A Delsarte–Yudin test of the axes through a Reed–Solomon code of length 6 and dimension 3 over GF(8) as a ground state of 1/r² on ℝP⁴¹

N = 512 undirected axes in ℝ⁴² act as classical particles. Two at an angle θ have the distance r = sin θ. The energy E sums 1/r² over all 130816 pairs, and E₀ is its minimum. The candidate is the axes through the values of all polynomials of degree below 3 over GF(8) at 6 fixed points, with each symbol replaced by a vertex of a regular simplex in ℝ⁷ centred at 0 and the whole vector normalized.

Bounds are rounded outwards (lower ones down, upper ones up). Unlike other decimals, differences from a bound (also as percentages) use its printed value.

Words that differ in w places have the inner product 1 − (4/21)w. Any 3 symbols determine a word, so inclusion–exclusion counts its partners as 105 at w = 4, 168 at w = 5, 238 at w = 6. For axes these inner products are squared.

With t = cos²θ, a pair has f(t) = 1/(1 − t). The zonal polynomials of ℝP⁴¹ are P₁ = (42t − 1)/41, P₂ = (2024t² − 264t + 3)/1763, P₃ = (7360t³ − 2208t² + 138t − 1)/5289, P₄ = (449280t⁴ − 232960t³ + 33600t² − 1344t + 7)/248583, P₅ = (1447680t⁵ − 1123200t⁴ + 280800t³ − 26000t² + 750t − 3)/580027, … Decimals are calculated from unrounded values, and then rounded.
t | partners n | f | P₁ | P₂ | P₃ | P₄ | P₅
1/441 | 168 | 441/440 | −19/861 | 0.0013680 | −0.00013204 | 1.6584×10⁻⁵ | −2.4650×10⁻⁶
1/49 | 238 | 49/48 | −1/287 | −3709/4232963 | 0.00018137 | −3.3536×10⁻⁵ | 6.3348×10⁻⁶
25/441 | 105 | 441/416 | 29/861 | −0.0030978 | 0.00020196 | 3.9756×10⁻⁶ | −6.2664×10⁻⁶
So E/N = ½ Σ n f = 35874713/137280. The candidate's structure factors S_k = 1 + Σ n P_k are S₁ = 0, S₂ = 0.69601, S₃ = 1.0422, S₄ = 0.99522, S₅ = 1.0004, so it's a 1-design. Any configuration's S_k are sums of squares, and for h = Σ c_k P_k,
2E/N = 512c₀ − h(1) + Σ n (f − h) + Σ_(k≥1) c_k S_k.
A bound needs h ≤ f and c₁, c₂, … ≥ 0.

Interpolating f at its own 1/441, 1/441, 1/49, 1/49, 25/441, 25/441 gives Newton coefficients 441/440, 194481/193600, 1.025479, 1.046843, 1.109754, 1.176446, and h = 1.02564 + 1.12804 P₁ + 1.225046 P₂ + 1.263703 P₃ + 1.05262 P₄ + 0.4713545 P₅. It proves E₀/N ≥ 259.480, and misses the candidate by (c₂S₂ + c₃S₃ + c₄S₄ + c₅S₅)/2 ≈ 1.8.

With S₁ = 0 the 511 partners have the mean t = 235/10731, so Jensen's inequality suggests a tangent nearby. At t = 1/46, f = 46/45 and f′ = 2116/2025, so the tangent is h = 43562/42525 + (43378/42525) P₁. The slack f − h = (2116/2025)(t − 1/46)²/(1 − t) is nonnegative on [0, 1). Hence E₀/N ≥ (512c₀ − h(1))/2 = (512 × 43562/42525 − 92/45)/2, and
261.220 ≤ E₀/N ≤ 261.326.

These bounds differ by 0.106, which is 15% of the 0.726 saved over random positions. Of the slack, 31.9% comes from t = 1/441, 0.2% from t = 1/49 and 67.9% from t = 25/441.